Bounds on ground-state correlations in the t–J model on a chain with 7-rings and four sites per cell at n = 7/8

Spin-½ electrons move on an infinite one-dimensional lattice with sites A, B, C and D in each cell, and the operators c are projected so that no site is doubly occupied. Each cell's bonds, with the far end's cell offset in brackets, are of three types:
  α: A–C, C–D
  β: B–D, B–A(1)
  γ: A–D(1)
Coordination numbers are 3 for A and D, and 2 for B and C.

  H = Σ_bonds [−t T_ij + J(S_i·S_j − (1/4) n_i n_j)],

with T_ij = Σ_σ (c†_iσ c_jσ + h.c.), n_i = n_i↑ + n_i↓ and S_i the spin at i. Here t = −1 and J = 1.5. There are n = 7/8 electrons per site, or 7/2 per cell, and e is the ground-state energy per site. What can be proved about ⟨S(B0)·S(D0)⟩ and ⟨n(D0)⟩ and about other local means, in any ground state averaged over the translations and point symmetries of H? Sites are named by position, so B1 is site B of cell 1.

Bounds and proved ranges are rounded outwards (lower ends down, upper ends up), and a tiny safety margin can shift even round values. Percentages and ratios come from the printed numbers.

Averaging also over spin rotations changes none of the means bounded here. The state's expectation values (moments) have the given density, and obey four more kinds of constraint. Minimizing and maximizing a mean over all symmetric moments that do so is a semidefinite program, whose dual certifies the range.

Positivity: ⟨O†O⟩ ≥ 0 for every O on one bond, and for all linear combinations of the following. Operators are taken from windows: those of radius 0 to 4, counted in bonds, around the sites B0 D0 hold 2, 5, 10, 16 and 22 sites. The largest supplies c_i. That of radius 1 supplies S_i; n_i; c†_i c_j; c_i c_j; ñ_i c_j; S_i c_j; S_i S_j; S_i c_l; ñ_i c_l. Here a pair i, j is a bond; l is two bonds from i; ñ_i = n_i − 2/3. Adjoints and all spin components are included. Positivity is also imposed for all O on the sites A0 B1 C1 D1. These involve 726 moments and give e ≥ −1.266.

Energy: a ground state lies below every trial state. Uncorrelated sites, filled at random, have energy −735/2048. A Fermi sea with one fixed spin direction on each site in a quadrupled cell (hardly any net spin, densities that differ by up to 0.68 on equivalent sites) gives e ≤ −0.836. Matrix-product states of bond dimension 16, 40 and 100 give e ≤ −1.153, −1.161 and −1.163. So the moments' energy is held below −1.163.

Stationarity: ⟨[H, O]⟩ = 0 for every number-conserving O. A search among O of low degree gave 16 independent equations with no new moments, raising the bound to −1.265. Examples follow. We write S_ij = ½ c†_i σ c_j + h.c. (σ being the Pauli matrices).
O = Σ_σ c†_iσ c_jσ − h.c., with i = C1, j = A1, gives after merging equivalent terms
  2⟨n(A1)⟩ − 2⟨n(C1)⟩ + ⟨T(A1,D1)⟩ − ⟨T(C1,D2)⟩ − ⟨T(B0,C1)⟩ − 0.375⟨n(A1) T(C1,D1)⟩ − 0.5⟨n(C1) T(A1,D1)⟩ + 1.5⟨S(A1)·S(C1,D1)⟩ + 2⟨S(C1)·S(A1,D1)⟩ + 0.5⟨n(A1) T(C1,D2)⟩ + 0.375⟨n(D2) T(A1,C1)⟩ − 2⟨S(A1)·S(C1,D2)⟩ − 1.5⟨S(D2)·S(A1,C1)⟩ + 0.375⟨n(B0) T(A1,C1)⟩ + 0.5⟨n(A1) T(B0,C1)⟩ − 1.5⟨S(B0)·S(A1,C1)⟩ − 2⟨S(A1)·S(B0,C1)⟩ = 0.
Without stationarity, the moments found at the lowest and highest ⟨S(B0)·S(D0)⟩ make it 0.59 and −0.16.
O = Σ_σ c†_iσ c_jσ − h.c., with i = D1, j = B1, gives after merging equivalent terms
  2⟨n(B1)⟩ − 2⟨n(D1)⟩ + ⟨T(B1,C1)⟩ − ⟨T(D1,A2)⟩ + ⟨T(A0,B1)⟩ − 0.375⟨n(C1) T(B1,D1)⟩ − 0.5⟨n(D1) T(B1,C1)⟩ + 1.5⟨S(C1)·S(B1,D1)⟩ + 2⟨S(D1)·S(B1,C1)⟩ + 0.5⟨n(B1) T(D1,A2)⟩ + 0.375⟨n(D1) T(B1,A2)⟩ − 2⟨S(B1)·S(D1,A2)⟩ − 1.5⟨S(D1)·S(B1,A2)⟩ − 0.375⟨n(A0) T(B1,D1)⟩ − 0.5⟨n(D1) T(A0,B1)⟩ + 1.5⟨S(A0)·S(B1,D1)⟩ + 2⟨S(D1)·S(A0,B1)⟩ = 0.
Without stationarity, the moments found at the lowest and highest ⟨S(B0)·S(D0)⟩ make it 0.04 and −0.04.

Stability: the state is a ground state of H − μN for some chemical potential μ, so ⟨O†[H − μN, O]⟩ ≥ 0. This is imposed for linear combinations of one-site operators from the window of radius 1. Since μ is unknown, they have to conserve N. For Hermitian O it is the sum rule ⟨[O, [H, O]]⟩ ≥ 0:
  O = n(B0) gives −2⟨T(B0,D0)⟩ ≥ 0;
  O = Sᶻ(B0) gives −0.5⟨T(B0,D0)⟩ − 2⟨S(B0)·S(D0)⟩ ≥ 0.

The table has the proved ranges as constraints are added, and then as some are weakened again.
constraints | ⟨S(B0)·S(D0)⟩ | ⟨n(D0)⟩ | seconds
single bonds and energy | −0.750 to 0.186 | 0.749 to 1.000 | <0.1
positivity and energy | −0.491 to −0.061 | 0.775 to 0.991 | 2
+ stationarity | −0.486 to −0.069 | 0.799 to 0.972 | 1
+ stability | −0.486 to −0.069 | 0.799 to 0.972 | 2
all four, with the mean-field ceiling −0.836 | −0.492 to 0.089 | 0.749 to 1.000 | 1
no energy ceiling | −0.492 to 0.089 | 0.749 to 1.000 | 1
no energy ceiling and no stability | −0.492 to 0.241 | 0.749 to 1.000 | 1
For ⟨S(B0)·S(D0)⟩, stationarity narrows the range by 3.0%. With no ceiling it is 1.4 times as wide, and there stability cuts 21% of the range. For ⟨n(D0)⟩, stationarity narrows the range by 20%. With no ceiling it is 1.5 times as wide.

With all constraints, the proved ranges are these, beside uncertified values.
mean | bonds apart | proved range | best trial state | mean field
⟨n(D0)⟩ | 0 | 0.799 to 0.972 | 0.883 | 0.919
⟨n(C0)⟩ | 0 | 0.573 to 1.000 | 0.841 | 0.662
⟨n(B0)⟩ | 0 | 0.586 to 1.000 | 0.892 | 1.000
⟨T(B0,D0)⟩ | 1 | −0.354 to 0.001 | −0.188 | 0.000
⟨T(A0,D1)⟩ | 1 | −0.400 to 0.137 | −0.144 | 0.000
⟨S(B0)·S(D0)⟩ | 1 | −0.486 to −0.069 | −0.333 | −0.230
⟨S(C0)·S(D0)⟩ | 1 | −0.652 to −0.116 | −0.313 | −0.145
⟨S(A0)·S(D1)⟩ | 1 | −0.481 to 0.126 | −0.203 | −0.209
⟨S(D0)·S(A1)⟩ | 2 | −0.237 to 0.237 | 0.085 | 0.209
⟨S(A0)·S(B1)⟩ | 2 | −0.398 to 0.240 | 0.093 | 0.230
⟨n(B0) n(D0)⟩ | 1 | 0.543 to 0.963 | 0.777 | 0.919
⟨n(A0) n(D1)⟩ | 1 | 0.599 to 0.950 | 0.772 | 0.838
⟨n(C0) n(D0)⟩ | 1 | 0.537 to 0.957 | 0.726 | 0.581
⟨n(A0) n(B1)⟩ | 2 | 0.543 to 0.966 | 0.786 | 0.919
⟨n(D0) n(A1)⟩ | 2 | 0.600 to 0.951 | 0.772 | 0.838

The sign of the spin correlation is antiferromagnetic for ⟨S(B0)·S(D0)⟩ and ⟨S(C0)·S(D0)⟩, and left open for ⟨S(A0)·S(D1)⟩, ⟨S(D0)·S(A1)⟩ and ⟨S(A0)·S(B1)⟩. The ranges exclude none of the mean-field values. The energy itself is known to 13% of the 0.804 gained over the uncorrelated sites: −1.265 ≤ e ≤ −1.163.